Closed-walk bounds for the Γ-matrix Kitaev model on a bond-depleted triangular lattice, K = (3, 3, 3, 1)

Spins 3/2, each with five anticommuting Hermitian matrices Γ that square to 1, sit on an infinite triangular lattice with 2/9 of its bonds removed. Its 2D cell has three sites (A1, A2, B), and A1(1,0) is A1 shifted by (1,0) cells. Each cell's seven bonds form four symmetry classes:
class 1, K₁ = 3: A1–A1(1,0), A2–A2(1,0) (making chains)
class 2, K₂ = 3: A1–A2(0,−1) (making dimers)
class 3, K₃ = 3: A1–B(−1,0), A2–B(1,0) (making three-site paths)
class 4, K₄ = 1: A1–B, A2–B (making three-site paths)
A site uses a different Γ for each of its bonds in H = Σ K ΓᵢΓⱼ. Bound the ground-state energy per site, e, without assuming a flux sector.

Bounds are rounded outwards (lower ones down, upper ones up), and any percentage after “over” down. Gaps come from the printed bounds.

Kitaev's mapping turns H into free Majorana fermions with conserved bond signs uᵢⱼ = −uⱼᵢ = ±1. For the best signs, e = −⟨|ε|⟩/2, averaged over the eigenvalues ε of Mᵢⱼ = iKuᵢⱼ. Row sums show |ε| ≤ 13. The moments μₙ = ⟨εⁿ⟩ count closed walks, and odd loops cancel against their reverses. Let w₁, w₂ be the mean product of iu around these loops, from −1 (π flux) to 1:
w₁: A1–A1(1,0)–A2(1,−1)–A2(0,−1), one square a cell
w₂: A1–B–A2(−1,0)–B(−1,0), one square a cell
With ΣK² = 37 at A1 and 20 at B,
  μ₂ = 94/3
  μ₄ = 5462/3 + 216w₁ + 24w₂
  μ₆ = 378826/3 + 36288w₁ + 3384w₂ + 7812v
where −1 ≤ v ≤ 1 averages the nine further loops a cell that 6 steps can trace.

Cauchy–Schwarz gives e ≥ −√μ₂/2 ≥ −2.7989. An even polynomial that touches t = |ε| from above at 4 and 8 uses more:
  180224 + 19200t² − 192t⁴ + t⁶ − 110592t = (t − 4)²(t − 8)²(176 + 24t + t²) ≥ 0.
Averaging gives 110592⟨|ε|⟩ ≤ 1675594/3 − 5184w₁ − 1224w₂ + 7812v, which is at most 1718254/3, at w₁ = −1, w₂ = −1 and v = 1. So e ≥ −859127/331776 > −2.5895.

For a trial sector, take u = 1 along each bond as listed, but −1 on A1–A1(1,0), A2–A2(1,0), A1–B(−1,0) and A2(0,1)–B(0,1), repeated by (1,0) and (1,−2). Then w₁ = −1 and w₂ = −1, and this sector has μ₄ = 4742/3 and μ₆ = 281302/3. Hölder's inequality gives e ≤ −√(μ₂³/μ₄)/2 ≤ −2.2057, and polynomials under |ε| of degree 8 and 60 give −2.4007 and −2.5364. An uncertified band sum is −2.5364.

Any even polynomial above |ε| on [0, 13] bounds e from below once every loop is given its worst flux. A linear program picks one of each degree, and Sturm's theorem checks it. The last two columns describe the uncertified optimum, and like the gap they use the loop relations.
degree | loop types | e ≥ | with loop relations | relative gap to −2.5364 | touches at t | w₁, w₂
2 | 0 | −2.7989 | −2.7989 | 10% | 5.6 | –
4 | 2 | −2.7169 | −2.7169 | 7.1% | 5.2, 13.0 | −1, −1
6 | 9 | −2.5856 | −2.5815 | 1.8% | 3.4, 7.9 | −1, −1
8 | 37 | −2.5818 | −2.5714 | 1.4% | 3.3, 7.7, 13.0 | −1, −1
10 | 186 | −2.5808 | −2.5448 | 0.33% | 2.6, 6.4, 8.7 | −0.97, −1
The 4830 loop relations at degree 10 are among the linear inequalities that follow when two loops' signs fix that of a third.

The best lower bound is the table's entry for degree 10 with loop relations, from a separate polynomial that isn't printed. So −2.5448 ≤ e ≤ −2.5364. At degree 10 with the loop relations, w₁ ≥ −0.65 would force e ≥ −2.5359, so over 82% of those squares have π flux; and w₂ ≥ −0.26 would force e ≥ −2.5362, so over 63% of those squares have π flux.